A gap from dropping squares of the density: one C–C σ bond and one C–F σ bond of 1,1,1-trifluoroethane

1,1,1-trifluoroethane (C₂H₃F₃, SMILES CC(F)(F)F, with its heavy atoms numbered from the left). Bond lengths in Å: C1–C2 1.51; C2–F3 1.34. We keep 4 electrons in 4 localized RHF/6-31G* orbitals, and freeze the other 38. Filled in the mean field: 1 = σ(C2–F3), 2 = σ(C1–C2). Empty: 3 = σ*(C2–F3), 4 = σ*(C1–C2).
H = Σ h_pq E_pq + ½ Σ (pq|rs) (E_pq E_rs − δ_qr E_ps), where E_pq = a†_p↑ a_q↑ + a†_p↓ a_q↓. It is defined by these rounded integrals, in millihartree, with h_pq = h_qp and (pq|rs) = (qp|rs) = (rs|pq). Any others are small, and are set to zero.
h11 = −2935, h22 = −2362, h33 = −1641, h44 = −1328, h12 = −130, h13 = −9, h14 = 17, h23 = −68, h24 = 204, h34 = 70
(11|11) = 947, (11|22) = 394, (11|33) = 726, (11|44) = 389, (22|22) = 741, (22|33) = 456, (22|44) = 648, (33|33) = 667, (33|44) = 447, (44|44) = 622
(12|12) = 8, (13|13) = 181, (14|14) = 10, (23|23) = 26, (24|24) = 153, (34|34) = 27
(11|12) = 14, (11|13) = −136, (11|14) = 17, (11|23) = 43, (11|24) = −89, (11|34) = −31, (22|12) = 4, (22|13) = 78, (22|14) = −22, (22|23) = −8, (22|24) = −32, (22|34) = −9, (33|12) = 12, (33|13) = −19, (33|14) = 9, (33|23) = 23, (33|24) = −114, (33|34) = −10, (44|12) = 2, (44|13) = 74, (44|14) = −18, (44|23) = −8, (44|24) = −11, (44|34) = −5
(12|13) = 10, (12|14) = −6, (12|23) = 12, (12|24) = −10, (12|34) = −11, (13|14) = −14, (13|23) = −5, (13|24) = −34, (13|34) = 12, (14|23) = −9, (14|24) = −5, (14|34) = 12, (23|24) = −5, (23|34) = −23, (24|34) = −9

The aim is a proved window on the lowest singlet level, with a gap that comes from an operator below H whose levels can be written down. The exact low levels and their states were computed first, by diagonalization. No proof relies on them, but they were used to pose the problem, and help to choose where to start, which bounds to try or keep and when to stop. A ket such as |2ud0⟩ is the normalized, spin-adapted configuration with those occupations n1, n2, …, where u and d are single electrons that raise and lower the running spin by ½ (Condon–Shortley phases, creators in orbital order). Numbers are shown rounded, so 0.00 need not be exactly zero, and bounds are rounded outwards. Any number whose inputs aren't all shown comes from unrounded values, and a list of the lowest or largest may stop within a tie.

Setting up
E₁ ≤ E₂ ≤ … are the levels of H on the 20 singlet configurations of 4 electrons.
Measure energies from ⟨2200|H|2200⟩ = 2h11 + 2h22 + (11|11) + (22|22) + 4(11|22) − 2(12|12) = −2·2935 − 2·2362 + 947 + 741 + 4·394 − 2·8 = −7346. The mean field of |2200⟩, F_pq = h_pq + Σ_r n_r [(pq|rr) − ½(pr|rq)], has F11 = −1208, F22 = −841, F33 = 516, F44 = 583, F12 = −112 and F34 = 9, with the rest at most 1 in size.
The lowest diagonal energies:
  |2200⟩ at 0
  ⟨2ud0|H|2ud0⟩ = F33 − F22 − (22|33) + 2(23|23) = 516 + 841 − 456 + 2·26 = 953 (σ(C1–C2) → σ*(C2–F3))
  ⟨2u0d|H|2u0d⟩ = F44 − F22 − (22|44) + 2(24|24) = 583 + 841 − 648 + 2·153 = 1082 (σ(C1–C2) → σ*(C1–C2))
  ⟨u2d0|H|u2d0⟩ = F33 − F11 − (11|33) + 2(13|13) = 516 + 1208 − 726 + 2·181 = 1360 (σ(C2–F3) → σ*(C2–F3))
  |u20d⟩ at 1422, |2002⟩ at 1925

A trial state for E₁
Let ψ be the normalized lowest state in a trial space of selected configurations, with the mean μ (an upper bound), the residual r = (H − μ)ψ and the variance σ² = |r|². Select |2200⟩. Then μ = 0.0 and σ² = 61200. Adding a configuration f, with residual r and Δ = H_ff − μ, should lower μ by the second-order gain √(Δ²/4 + r²) − Δ/2 ≈ r²/Δ. Each addition cancels its share of σ², but brings new residuals.
Candidates to add:
  |2002⟩ (σ(C1–C2)² → σ*(C1–C2)²): r = 153, Δ = 1925, gain 12, share 38%
  |uudd⟩: r = 43.3, Δ = 2290, gain 0.82, share 3%
  |udud⟩: r = 43, Δ = 1990, gain 0.93, share 3%
  |0220⟩ (σ(C2–F3)² → σ*(C2–F3)²): r = 181, Δ = 2520, gain 13, share 54%
Add |2002⟩ and |0220⟩, the best two of these for μ. Then μ = −24.88 and σ² = 5580. If the first level is E and the second is at least β > μ, then ⟨(H − E)(H − β)⟩ ≥ 0 gives Temple's bound E ≥ μ − σ²/(β − μ), whose last term is the loss.

Dropping every square
For any occupations ν, put ρ_pp = n_p − ν_p and, for p < q, ρ_pq = E_pq + E_qp. With a and b running over these pairs, H = c + Σ u_a ρ_a + W, where W = ½ Σ (a|b) ρ_a ρ_b and u_pq = h_pq + Σ_r [ν_r (pq|rr) − ½(pr|rq)]. Any part of W with a positive definite matrix is a sum of squares and can be dropped, as in Onsager's argument.
Take ν from |2200⟩, so that u_pq = F_pq + ½ Σ_r (ν_r − 1)(pr|rq):
  u11 = −1208 + ½(947 + 8 − 181 − 10) = −826
  u22 = −841 + ½(8 + 741 − 26 − 153) = −556
  u33 = 516 + ½(181 + 26 − 667 − 27) = 272.5
  u44 = 583 + ½(10 + 153 − 27 − 622) = 340
  u13 = −1 + ½(−136 + 12 + 19 − 12) = −59.5
  u12 = −98, u14 = 6.5, u23 = −6, u24 = −2, u34 = 7
There W has the mean ½ Σ (pq|pq)⟨ρ_pq²⟩ = 181 + 10 + 26 + 153 = 370, so c = −370. The matrix (a|b) is positive definite, by an exact check, so W ≥ 0. That leaves the one-electron operator 2394 + Σ u_pq E_pq. Rotating the orbitals to diagonalize u turns its diagonal into −860.9, −524.4, 275.0 and 340.7. The lowest fillings in this sector:
  2200, one singlet: 2394 − 2·860.86 − 2·524.4 = −376.5
  2110, one singlet: −376.5 + 524.4 + 275.0 = 422.9
  2101, one singlet: −376.5 + 524.4 + 340.7 = 488.6
So E₁ ≥ −377 and E₂ ≥ 422. With β = 422, E₁ ≥ −24.88 − 5580/447 = −37.4.

Keeping squares within bonds
To keep more, split the orbitals into pieces, and keep back from W some squares within single pieces. Borrow ½ε ρ_pq² for each pair across pieces, with ε the least whole number that makes the rest positive definite given Σ ρ_pp = 0. For such a pair u ρ_pq − ½ε ρ_pq² ≥ −(|u| + ε) m, where m can be n_p + n_q, 2 or 4 − n_p − n_q, and we take these for ν_p + ν_q below, at and above 2. What remains is a sum of independent pieces, whose levels add.
The pieces are (1,3) and (2,4). With nothing kept, ε = 0 and level 2 is β = 325, with three electrons in (1,3) and one electron in (2,4). Each round scans a grid of multiples for each square, and a grid of changes to all of them at once. Each row is the best of one scan.
Changing these multiples of squares, with any others as they were (a negative one is borrowed):
  25(ρ13 + 0.3(ρ33 − ρ11))²: ε = 0, β = 355
  45(ρ24 + 0.1(ρ44 − ρ22))²: ε = 1, β = 364
  50(ρ11 + ρ33)²: ε = 0, β = 375
  15(ρ13 + 0.3(ρ33 − ρ11))², 15(ρ24 + 0.1(ρ44 − ρ22))² and 50(ρ11 + ρ33)²: ε = 1, β = 402
Keep 15(ρ13 + 0.3(ρ33 − ρ11))², 15(ρ24 + 0.1(ρ44 − ρ22))² and 50(ρ11 + ρ33)². Level 2 then has three electrons in (1,3) and one electron in (2,4). Another round finds nothing worth keeping.
Keeping 15(ρ13 + 0.3(ρ33 − ρ11))² + 15(ρ24 + 0.1(ρ44 − ρ22))² + 50(ρ11 + ρ33)², an exact check allows ε = 1. The pairs across pieces take c to −399 and the u_pp to −727, −457, 264.5 and 332. Each piece's levels, for 0, 1, 2, … electrons:
  (1,3): 1659; 792, 1797; singlets 25, 1059, 2037 and triplet 997; 329, 1335; 734
  (2,4): 915; 472, 1262; singlets 29, 849, 1611 and triplet 790; 347, 1137; 665
The lowest sums that can be a singlet:
  nothing excited: −399 + 24.7 + 29.4 = −344.9
  three electrons in (1,3) and one electron in (2,4): −399 + 329.13 + 472.13 = 402.3
  the second singlet of (2,4): −399 + 24.7 + 849.5 = 475.2
So E₁ ≥ −345 and E₂ ≥ 402. With β = 402, E₁ ≥ −24.88 − 5580/427 = −38.0.

Keeping the Coulomb terms
For a diagonal bound, keep back C = ½κ Σ (pp|qq) ρ_pp ρ_qq − ½η Σ ρ_pp² from W, and borrow ½ε ρ_pq² for each p < q, with ε large enough that the rest is positive definite given Σ ρ_pp = 0. Since ρ_pq is at most m = 2 − |n_p + n_q − 2| in size, H is at least the diagonal B = c + Σ u_pp ρ_pp + C − Σ |u_pq| m − ½ε Σ m². Scan 21 pairs of κ and η. With β for level 2 of B, these rows have the best pair and some others:
  κ = 0 and η = 0: ε = 0, β = 267
  κ = 0.5 and η = 0: ε = 16, β = 206
  κ = 0.8 and η = 0: ε = 286, β = −2077
  κ = 1 and η = 5: ε = 7445, β = −87973
  κ = 1 and η = 10: ε = 3647.5, β = −42413
  κ = 1 and η = 20: ε = 1749, β = −19651
  κ = 1 and η = 40: ε = 801, β = −8315
With κ = 0 and η = 0, an exact check allows ε = 0, and B is lowest in this sector for these occupations:
  2200, one singlet: −370 + 0 + 0 − 148 + 0 = −518
  2110, one singlet: −370 + 828.5 + 0 − 191.5 + 0 = 267
  2101, one singlet: −370 + 896 + 0 − 240.5 + 0 = 285.5
So E₁ ≥ −518 and E₂ ≥ 267. With β = 267, E₁ ≥ −24.88 − 5584/292 = −44.1.

Giving the squares back to the lowest configurations
On |2200⟩, |2ud0⟩, |2u0d⟩, |u2d0⟩ and |u20d⟩, B is −518, 267, 285.5, 488 and 604.5, whereas H_ff is 0, 953, 1082, 1360 and 1422. On the rest, B ≥ 1051. Of six such sets of lowest configurations that were tried, this one best combines a wide gap with a small matrix.
Let i and j run over a model space, and on the span of the other configurations let H be at least a diagonal matrix with entries b_f > e. Completing the square in their amplitudes folds them into the effective Hamiltonian M_ij = H_ij − Σ_f H_if H_fj/(b_f − e) (Löwdin's partitioning). As H − e has no more negative eigenvalues than M − e, and M falls as e rises, level k is at least the lesser of e and M's k-th eigenvalue.
Fold into |2200⟩, |2ud0⟩, |2u0d⟩, |u2d0⟩ and |u20d⟩, with b_f = B_f and e = 835. This e is a round value near the best one, which was found numerically. The largest terms:
  |20ud⟩: couplings −7.1, −105, −9, 10, −12; H_ff = 1967, b_f − e = 235.5
  |2002⟩: couplings 153, −13, 30, 0, 14; H_ff = 1925, b_f − e = 254
  |ud20⟩: couplings 7.1, 110, −12, 30, 23; H_ff = 1993, b_f − e = 438
  |0220⟩: couplings 181, −14, 0, 164, 17; H_ff = 2520, b_f − e = 659
  |02ud⟩: couplings −20, 6, −10, 4, 221; H_ff = 2897, b_f − e = 775.5
  |0u2d⟩: couplings 0, 14, 181, −59, 5; H_ff = 3595, b_f − e = 1647.5
Then:
  M11 = 0 − 153²/254 − 181²/659 − 43²/431.5 − … = −155
  M22 = 953 − 105²/235.5 − 110²/438 − 44²/217 − … = 865
  M33 = 1082 − 181²/1647.5 − 33²/217 − 30²/254 − … = 1050
  M44 = 1360 − 164²/659 − 153²/1445 − 59²/1647.5 − … = 1294
  M14 = −1 − 181·164/659 − 43·30/431.5 + 26·17/217 + … = −49
M's lower triangle:
  |2200⟩: −155
  |2ud0⟩: 4, 865
  |2u0d⟩: −15, 14, 1050
  |u2d0⟩: −49, 96, −46, 1294
  |u20d⟩: −8, −16, 99.4, 5, 1331
Its eigenvalues are −157, 840, 1017, 1319 and 1365.5. So E₂ ≥ 835. With β = 835, E₁ ≥ −24.88 − 5580/860 = −31.4.

Improving the trial state for E₁
Candidates to add:
  |2020⟩ (σ(C1–C2)² → σ*(C2–F3)²): r = 0.994·26 − 0.078·27 − 0.071·8 = 23.2, Δ = 2375, gain 0.23, share 10%
  |ud20⟩: r = 0.071·137 + 0.994·7.1 = 17, Δ = 2018, gain 0.14, share 5%
  |uudd⟩ (σ(C2–F3) σ(C1–C2) → σ*(C2–F3) σ*(C1–C2)): r = 0.9944·43.3 − 0.078·59 − 0.071·59 = 34.3, Δ = 2315, gain 0.51, share 21%
  |udud⟩: r = 0.994·43 − 0.078·12 − 0.071·12 = 41, Δ = 2015, gain 0.83, share 30%
  |ud02⟩: r = 0.078·151 + 0.994·7.1 = 19, Δ = 2353, gain 0.15, share 6%
  |02ud⟩ (σ(C2–F3)² → σ*(C2–F3) σ*(C1–C2)): r = −0.994·19.8 − 0.071·66 = −24.4, Δ = 2922, gain 0.20, share 11%
  |0022⟩ (σ(C2–F3)² σ(C1–C2)² → σ*(C2–F3)² σ*(C1–C2)²): r = −0.078·181 − 0.071·153 = −25, Δ = 4456, gain 0.14, share 11%
Add all but |ud20⟩ and |ud02⟩, the best five of these for the window. Then μ = −26.63 and σ² = 992. So E₁ ≥ −26.63 − 992/862 = −27.79. Choosing by gain gives μ = −26.616, σ² = 1370, E₁ ≥ −28.21. From here, aim for a window of at most 1 on E₁.
The largest |r| are 18 on |ud02⟩, 17 on |ud20⟩ and 13 on |u2d0⟩. Add all above 10, which takes the trial space from eight to 11 configurations. Then μ = −27.050 and σ² = 245. So E₁ ≥ −27.050 − 245/862 = −27.335.

Result
So E₁ lies in [−27.335, −27.05], a window of 0.285. Diagonalization gives E₁ = −27.1348 and E₂ = 902 (computed).
Temple's loss with each β, for the states with σ² = 5580 and 245:
  no squares kept, β = 422: 12 and 0.55
  squares within bonds, β = 402: 13 and 0.57
  Coulomb terms, β = 267: 19 and 0.83
  folding, β = 835: 6.5 and 0.28
  the exact E₂, β = 902: 6.0 and 0.26

A second case: one C–C σ bond and one C–H σ bond of 1,1,1-trifluoroethane with its C1–C2 bond stretched to 1.70 Å

1,1,1-trifluoroethane (C₂H₃F₃, SMILES CC(F)(F)F, with its heavy atoms numbered from the left), with its C1–C2 bond stretched from 1.51 to 1.70 Å. Bond lengths in Å: C1–H8 1.09. We keep 4 electrons in 4 localized RHF/6-31G orbitals, and freeze the other 38. Filled in the mean field: 1 = σ(C1–H8), 2 = σ(C1–C2). Empty: 3 = σ*(C1–C2), 4 = σ*(C1–H8).
Now H has these integrals:
h11 = −2154, h22 = −2159, h33 = −1468, h44 = −1264, h12 = −124, h13 = −63, h14 = −147, h23 = −127, h24 = −41, h34 = −36
(11|11) = 685, (11|22) = 383, (11|33) = 416, (11|44) = 634, (22|22) = 655, (22|33) = 593, (22|44) = 378, (33|33) = 588, (33|44) = 413, (44|44) = 636
(12|12) = 16, (13|13) = 23, (14|14) = 157, (23|23) = 158, (24|24) = 14, (34|34) = 21
(11|12) = 14, (11|13) = 7, (11|14) = −2, (11|23) = 95, (11|24) = 24, (11|34) = 10, (22|12) = 20, (22|13) = 32, (22|14) = 81, (22|23) = −46, (22|24) = 2, (22|34) = 11, (33|12) = 15, (33|13) = 23, (33|14) = 98, (33|23) = −4, (33|24) = 1, (33|34) = 4, (44|12) = 8, (44|13) = 3, (44|14) = −20, (44|23) = 97, (44|24) = 19, (44|34) = 4
(12|13) = 17, (12|14) = 9, (12|23) = 8, (12|24) = 12, (12|34) = 14, (13|14) = 7, (13|23) = −3, (13|24) = 13, (13|34) = 19, (14|23) = 39, (14|24) = −7, (14|34) = −6, (23|24) = 5, (23|34) = −5, (24|34) = 16

The aim is a proved window on the lowest singlet level, with a gap that comes from an operator below H whose levels can be written down. Again the exact levels and states were used to pose the problem, and help to choose where to start, which bounds to try or keep and when to stop.

Setting up
E₁ ≤ E₂ ≤ … are the levels of H on the 20 singlet configurations of 4 electrons.
Measure energies from ⟨2200|H|2200⟩ = 2h11 + 2h22 + (11|11) + (22|22) + 4(11|22) − 2(12|12) = −2·2154 − 2·2159 + 685 + 655 + 4·383 − 2·16 = −5786. The mean field of |2200⟩ has F11 = −719, F22 = −754, F33 = 369, F44 = 589 and F12 = −90, with the rest at most 6 in size.
The lowest diagonal energies:
  |2200⟩ at 0
  ⟨u2d0|H|u2d0⟩ = F33 − F11 − (11|33) + 2(13|13) = 369 + 719 − 416 + 2·23 = 718 (σ(C1–H8) → σ*(C1–C2))
  ⟨2ud0|H|2ud0⟩ = F33 − F22 − (22|33) + 2(23|23) = 369 + 754 − 593 + 2·158 = 846 (σ(C1–C2) → σ*(C1–C2))
  ⟨u20d|H|u20d⟩ = F44 − F11 − (11|44) + 2(14|14) = 589 + 719 − 634 + 2·157 = 988 (σ(C1–H8) → σ*(C1–H8))

A trial state for E₁
Select |2200⟩. Then μ = 0.0 and σ² = 55300.
Candidates to add:
  |2020⟩ (σ(C1–C2)² → σ*(C1–C2)²): r = 158, Δ = 1433, gain 17, share 45%
  |uudd⟩: r = 45, Δ = 1697, gain 1.2, share 4%
  |udud⟩: r = −52, Δ = 1419, gain 1.9, share 5%
  |0202⟩ (σ(C1–H8)² → σ*(C1–H8)²): r = 157, Δ = 1715, gain 14, share 45%
Add |2020⟩ and |0202⟩, the best two of these for μ. Then μ = −31.17 and σ² = 5810.

Dropping every square
Take ν from |2200⟩, so that u_pq = F_pq + ½ Σ_r (ν_r − 1)(pr|rq):
  u11 = −719 + ½(685 + 16 − 23 − 157) = −458.5
  u22 = −754 + ½(16 + 655 − 158 − 14) = −504.5
  u33 = 369 + ½(23 + 158 − 588 − 21) = 155
  u44 = 589 + ½(157 + 14 − 21 − 636) = 346
  u12 = −90 + ½(14 + 20 + 3 + 7) = −68
  u23 = 0 + ½(17 − 46 + 4 − 16) = −20.5
  u13 = −1, u14 = 6.5, u24 = −1.5, u34 = −4
There W has the mean ½ Σ (pq|pq)⟨ρ_pq²⟩ = 23 + 157 + 158 + 14 = 352, so c = −352. The rounded matrix (a|b) is positive definite, by an exact check, once 0.5 is added to each (pq|pq) with p < q. As ρ_pq² ≤ 4, this shows that W ≥ −½·0.5·4·6 = −6. That leaves the one-electron operator 1568 + Σ u_pq E_pq. Rotating the orbitals to diagonalize u turns its diagonal into −410.0, −553.7, 155.6 and 346.1. The lowest fillings in this sector:
  2200, one singlet: 1568 − 2·410.0 − 2·553.7 = −359.4
  1210, one singlet: −359.4 + 409.99 + 155.56 = 206.15
  2110, one singlet: −359.4 + 553.7 + 155.6 = 349.9
So E₁ ≥ −360 and E₂ ≥ 206. With β = 206, E₁ ≥ −31.17 − 5810/237 = −55.7.

Keeping squares within bonds
The pieces are (1,4) and (2,3). With nothing kept, ε = 1 and level 2 is β = 178, with one electron in (1,4) and three electrons in (2,3).
Changing these multiples of squares:
  40(ρ14 − 0.1(ρ44 − ρ11))²: ε = 1, β = 218
  35(ρ23 + 0.1(ρ33 − ρ22))²: ε = 1, β = 214
  50(ρ11 + ρ44)²: ε = 1, β = 224
  15(ρ14 − 0.1(ρ44 − ρ11))², 15(ρ23 + 0.1(ρ33 − ρ22))² and 50(ρ11 + ρ44)²: ε = 1, β = 258
Keep 15(ρ14 − 0.1(ρ44 − ρ11))², 15(ρ23 + 0.1(ρ33 − ρ22))² and 50(ρ11 + ρ44)². Level 2 then has one electron in (1,4) and three electrons in (2,3). Another round finds nothing worth keeping.
Keeping 15(ρ14 − 0.1(ρ44 − ρ11))² + 15(ρ23 + 0.1(ρ33 − ρ22))² + 50(ρ11 + ρ44)², an exact check allows ε = 1. The pairs across pieces take c to −361 and the u_pp to −389.5, −435.5, 150 and 341. Each piece's levels, for 0, 1, 2, … electrons:
  (1,4): 980; 455, 1186; singlets 29, 791, 1494 and triplet 731; 406, 1138; 883
  (2,3): 872; 450, 1038; singlets 28, 647, 1205 and triplet 586; 165, 752; 301
The lowest sums that can be a singlet:
  nothing excited: −361 + 29.35 + 28.28 = −303.4
  one electron in (1,4) and three electrons in (2,3): −361 + 454.6 + 164.8 = 258.4
  the second singlet of (2,3): −361 + 29.4 + 646.5 = 314.9
So E₁ ≥ −304 and E₂ ≥ 258. With β = 258, E₁ ≥ −31.17 − 5810/289 = −51.3.

Keeping the Coulomb terms
Scan 21 pairs of κ and η. With β for level 2 of B, these rows have the best pair and some others:
  κ = 0 and η = 0: ε = 0.5, β = 154.5
  κ = 0.5 and η = 5: ε = 9, β = 134
  κ = 0.5 and η = 10: ε = 6, β = 147
  κ = 0.5 and η = 20: ε = 3, β = 155
  κ = 0.5 and η = 40: ε = 1, β = 147
  κ = 0.5 and η = 80: ε = 0.5, β = 110
  κ = 0.8 and η = 20: ε = 119, β = −532
  κ = 1 and η = 20: ε = 1183, β = −13270
With κ = 0.5 and η = 20, an exact check allows ε = 3, and B is lowest in this sector for these occupations:
  2200, one singlet: −352 + 0 + 0 − 59 − 24 = −435
  2110, one singlet: −352 + 659.5 − 5.75 − 128.5 − 18 = 155.25
  1210, one singlet: −352 + 613.5 + 90.25 − 104 − 18 = 229.75
So E₁ ≥ −435 and E₂ ≥ 155. With β = 155, E₁ ≥ −31.17 − 5810/186.2 = −62.4.

Giving the squares back to the lowest configurations
On |2200⟩, |2ud0⟩, |u2d0⟩, |u20d⟩ and |2u0d⟩, B is −435, 155, 230, 299 and 490, whereas H_ff is 0, 846, 718, 988 and 993. On the rest, B ≥ 721. Of six such sets of lowest configurations that were tried, this one best combines a wide gap with a small matrix.
Fold into |2200⟩, |2ud0⟩, |u2d0⟩, |u20d⟩ and |2u0d⟩, with b_f = B_f and e = 575. This e is a round value near the best one, which was found numerically. The largest terms:
  |2020⟩: couplings 158, 59, −11, 0, −7.1; H_ff = 1433, b_f − e = 147
  |20ud⟩: couplings 7.1, −6, −12, −8, 159; H_ff = 1785, b_f − e = 528
  |ud20⟩: couplings 4.2, 17, 116, 5, −19; H_ff = 1361, b_f − e = 200
  |u02d⟩: couplings 0, 65, −5, 158, 3; H_ff = 2425, b_f − e = 1022
  |02ud⟩: couplings 9.9, −9, 120, −10, −17; H_ff = 1595, b_f − e = 387
  |0202⟩: couplings 157, 0, −8.5, −24, −13; H_ff = 1715, b_f − e = 433
Then:
  M11 = 0 − 158²/147 − 157²/433 − 52²/286.5 − … = −245
  M22 = 846 − 59²/147 − 157²/1164 − 65²/1022 − … = 791
  M33 = 718 − 116²/200 − 120²/387 − 26²/286.5 − … = 608
  M44 = 988 − 158²/1022 − 65²/1164 − 27²/488 − … = 956
  M12 = 0 − 158·59/147 − 52·18/286.5 − 45·13/286.5 + … = −68
M's lower triangle:
  |2200⟩: −245
  |2ud0⟩: −68, 791.4
  |u2d0⟩: 12, 68, 607.6
  |u20d⟩: 8, 45.8, −3, 956
  |2u0d⟩: 11, −1, 31, 67, 916
Its eigenvalues are −250, 582, 805, 875 and 1014. So E₂ ≥ 575. With β = 575, E₁ ≥ −31.17 − 5810/606 = −40.8.

Improving the trial state for E₁
Candidates to add:
  |ud20⟩: r = 0.11·109 + 0.990·4.2 = 16, Δ = 1392, gain 0.18, share 4%
  |uudd⟩ (σ(C1–H8) σ(C1–C2) → σ*(C1–C2) σ*(C1–H8)): r = 0.9903·45.03 − 0.107·67.5 − 0.089·67.5 = 31.4, Δ = 1728, gain 0.57, share 17%
  |udud⟩: r = −0.990·52 + 0.11·11 + 0.089·11 = −49.3, Δ = 1450, gain 1.7, share 42%
  |ud02⟩: r = 0.089·115 + 0.990·9.9 = 20, Δ = 1864, gain 0.21, share 7%
  |0220⟩: r = 0.990·23 − 0.089·21 − 0.107·16 = 19.2, Δ = 1862, gain 0.20, share 6%
  |0022⟩ (σ(C1–H8)² σ(C1–C2)² → σ*(C1–C2)² σ*(C1–H8)²): r = −0.1069·157 − 0.089·158 = −30.8, Δ = 3187, gain 0.30, share 16%
Add all but |ud20⟩ and |ud02⟩, the best four of these for the window. Then μ = −33.72 and σ² = 977. So E₁ ≥ −33.72 − 977/609 = −35.33. Choosing by gain gives μ = −33.70, σ² = 1020, E₁ ≥ −35.38.

Result
So E₁ lies in [−35.33, −33.72], a window of 1.61. Diagonalization gives E₁ = −34.331 and E₂ = 647 (computed).
Temple's loss with each β, for the states with σ² = 5810 and 977:
  no squares kept, β = 206: 24.5 and 4.1
  squares within bonds, β = 258: 20 and 3.3
  Coulomb terms, β = 155: 31 and 5.2
  folding, β = 575: 9.6 and 1.6
  the exact E₂, β = 647: 8.6 and 1.4